Ground-state bootstrap of two planar rotors with chiral coupling

The angles φⱼ have period 2π, and nⱼ = −i ∂/∂φⱼ has no cut-off. H = n₁² + 0.5n₂² + V, with
  V = 4 cos 2φ₁ + 4 sin(φ₁ − φ₂) + 4 cos 2φ₂.
Bound the ground energy E₀ on both sides.

Bounds are rounded outwards (lower ones down, upper ones up). Gaps and growth factors come from the printed numbers.

The ground state is invariant under (φ₁, φ₂) → (−φ₁, −φ₂ + π) and (φ₁, φ₂) → (φ₁ + π, φ₂ + π). For an angle θ, write i[H, θ] = 2κm with [θ, m] = i, and V′ = i[m, V]. The stationarity of m sin tθ is the recursion 2κt⟨m cos tθ m⟩ = ⟨V′ sin tθ⟩ − ½κt³⟨cos tθ⟩. For instance, at t = 1:
  θ = 2φ₁: κ = 4, m = 0.5n₁, V′ = −4 sin 2φ₁ + 2 cos(φ₁ − φ₂)
    ⟨m cos θ m⟩ = −0.25 − 0.25⟨cos 2φ₁⟩ + 0.125⟨sin(φ₁ + φ₂)⟩ + 0.25⟨cos 4φ₁⟩ + 0.125⟨sin(3φ₁ − φ₂)⟩
  θ = φ₁ − φ₂: κ = 1.5, m = (2n₁ − n₂)/3, V′ = (−16 sin 2φ₁ + 12 cos(φ₁ − φ₂) + 8 sin 2φ₂)/3
    ⟨m cos θ m⟩ = (−48⟨cos(φ₁ + φ₂)⟩ − 9⟨cos(φ₁ − φ₂)⟩ + 32⟨cos(3φ₁ − φ₂)⟩ + 24⟨sin(2φ₁ − 2φ₂)⟩ + 16⟨cos(φ₁ − 3φ₂)⟩)/36
  θ = 2φ₂: κ = 2, m = 0.5n₂, V′ = −2 cos(φ₁ − φ₂) − 4 sin 2φ₂
    ⟨m cos θ m⟩ = −0.5 − 0.25⟨sin(φ₁ + φ₂)⟩ − 0.25⟨cos 2φ₂⟩ + 0.25⟨sin(φ₁ − 3φ₂)⟩ + 0.5⟨cos 4φ₂⟩

For a real periodic F, H is the local energy ε = (H exp F)/exp F plus a positive form in the operators ∂ⱼ − ∂ⱼF. Take
  F = −0.5 cos 2φ₁ − 0.8 sin(φ₁ − φ₂) − 0.8 cos 2φ₂
  ∂₁F = sin 2φ₁ − 0.8 cos(φ₁ − φ₂)
  ∂₂F = 0.8 cos(φ₁ − φ₂) + 1.6 sin 2φ₂
  ε = −1.62 + 2 cos 2φ₁ + 0.16 sin(φ₁ + φ₂) + 2.8 sin(φ₁ − φ₂) + 2.4 cos 2φ₂ + 0.5 cos 4φ₁ + 0.8 sin(3φ₁ − φ₂) − 0.48 cos(2φ₁ − 2φ₂) + 0.64 sin(φ₁ − 3φ₂) + 0.64 cos 4φ₂
A sum of squares proves ε ≥ −5.53, so E₀ ≥ −5.53. With more harmonics,
  F = −0.56 cos 2φ₁ − 0.92 sin(φ₁ − φ₂) − 1.02 cos 2φ₂ − 0.04 sin(3φ₁ − φ₂) − 0.02 sin(φ₁ − 3φ₂) − 0.04 cos 4φ₂
  ε = −2.3175 + 1.6312 cos 2φ₁ + 0.0872 sin(φ₁ + φ₂) + 2.4244 sin(φ₁ − φ₂) + 1.7508 cos 2φ₂ + 0.6272 cos 4φ₁ − 0.0408 sin(3φ₁ + φ₂) + 0.6504 sin(3φ₁ − φ₂) − 0.0036 cos(2φ₁ + 2φ₂) − 0.6348 cos(2φ₁ − 2φ₂) − 0.0512 sin(φ₁ + 3φ₂) + 0.8284 sin(φ₁ − 3φ₂) + 0.7204 cos 4φ₂ + 0.1344 sin(5φ₁ − φ₂) − 0.1288 cos(4φ₁ − 2φ₂) − 0.0032 sin(3φ₁ + 3φ₂) + 0.0632 sin(3φ₁ − 3φ₂) − 0.046 cos(2φ₁ − 4φ₂) + 0.1348 sin(φ₁ − 5φ₂) + 0.1632 cos 6φ₂ − 0.0076 cos(6φ₁ − 2φ₂) − 0.0036 cos(4φ₁ − 4φ₂) + 0.0032 sin(3φ₁ − 5φ₂) − 0.0011 cos(2φ₁ − 6φ₂) + 0.0048 sin(φ₁ − 7φ₂) + 0.0064 cos 8φ₂
Now ε ≥ −5.27, so E₀ ≥ −5.27.

At level L, an operator O combines products of up to L of V's exponentials, and of up to L − 1 with one nⱼ. Every state has ⟨O†O⟩ ≥ 0, and the ground state is stationary and has ⟨O†[H, O]⟩ ≥ 0 too. The least and greatest ⟨H⟩ that they allow bound E₀, by exactly checked semidefinite duals. The gap is from the lower bound to the best trial energy, relative to the zero-point energy, E₀ − min V ≈ 4.24.

L | operators | lower, from ⟨O†O⟩ alone | lower | upper | gap | seconds
1 | 9 | −5.34 | −5.15 | none | 0.11 | 0.07
2 | 35 | −4.755 | −4.712 | −3.62 | 0.0028 | 0.4
3 | 85 | −4.7083 | −4.70008 | −4.43 | 2.6×10⁻⁵ | 6

Trial states give E₀ ≤ −4.54 (a product state) and E₀ ≤ −4.69997 (all |nⱼ| ≤ 15). With constraints left out at level 2:

restriction | lower | distance from the best trial energy grows by
only multiples of one term's angle | −4.732 | ×2.7
⟨O†[H, O]⟩ ≥ 0 only at level 1, stationarity kept | −4.751 | ×4.2
no new operator uses 2φ₁ | −4.82 | ×10
no new operator uses φ₁ − φ₂ | −4.760 | ×5.0
no new operator uses 2φ₂ | −4.82 | ×10

The constraints bound other means too. The last two columns are uncertified.

mean of | certified at level 2, with ⟨H⟩ ≤ the trial energy | an optimum of ⟨O†O⟩ ≥ 0 at level 1 | product state
sin(φ₁ − φ₂) | [−0.496, −0.461] | −0.50 | −0.43
cos 2φ₁ | [−0.495, −0.415] | −0.53 | −0.52
cos 2φ₂ | [−0.678, −0.629] | −0.65 | −0.67
n₁² | [0.76, 0.95] | 0.74 | 1.05
n₁n₂ | [−0.219, −0.165] | −0.21 | 0 within 10⁻⁴
n₂² | [1.52, 1.74] | 1.26 | 1.74

The harmonic approximation min V + ½Σω, with min V ≈ −8.944 and ω ≈ 3.96, 5.71, gives −4.109, which is provably too high.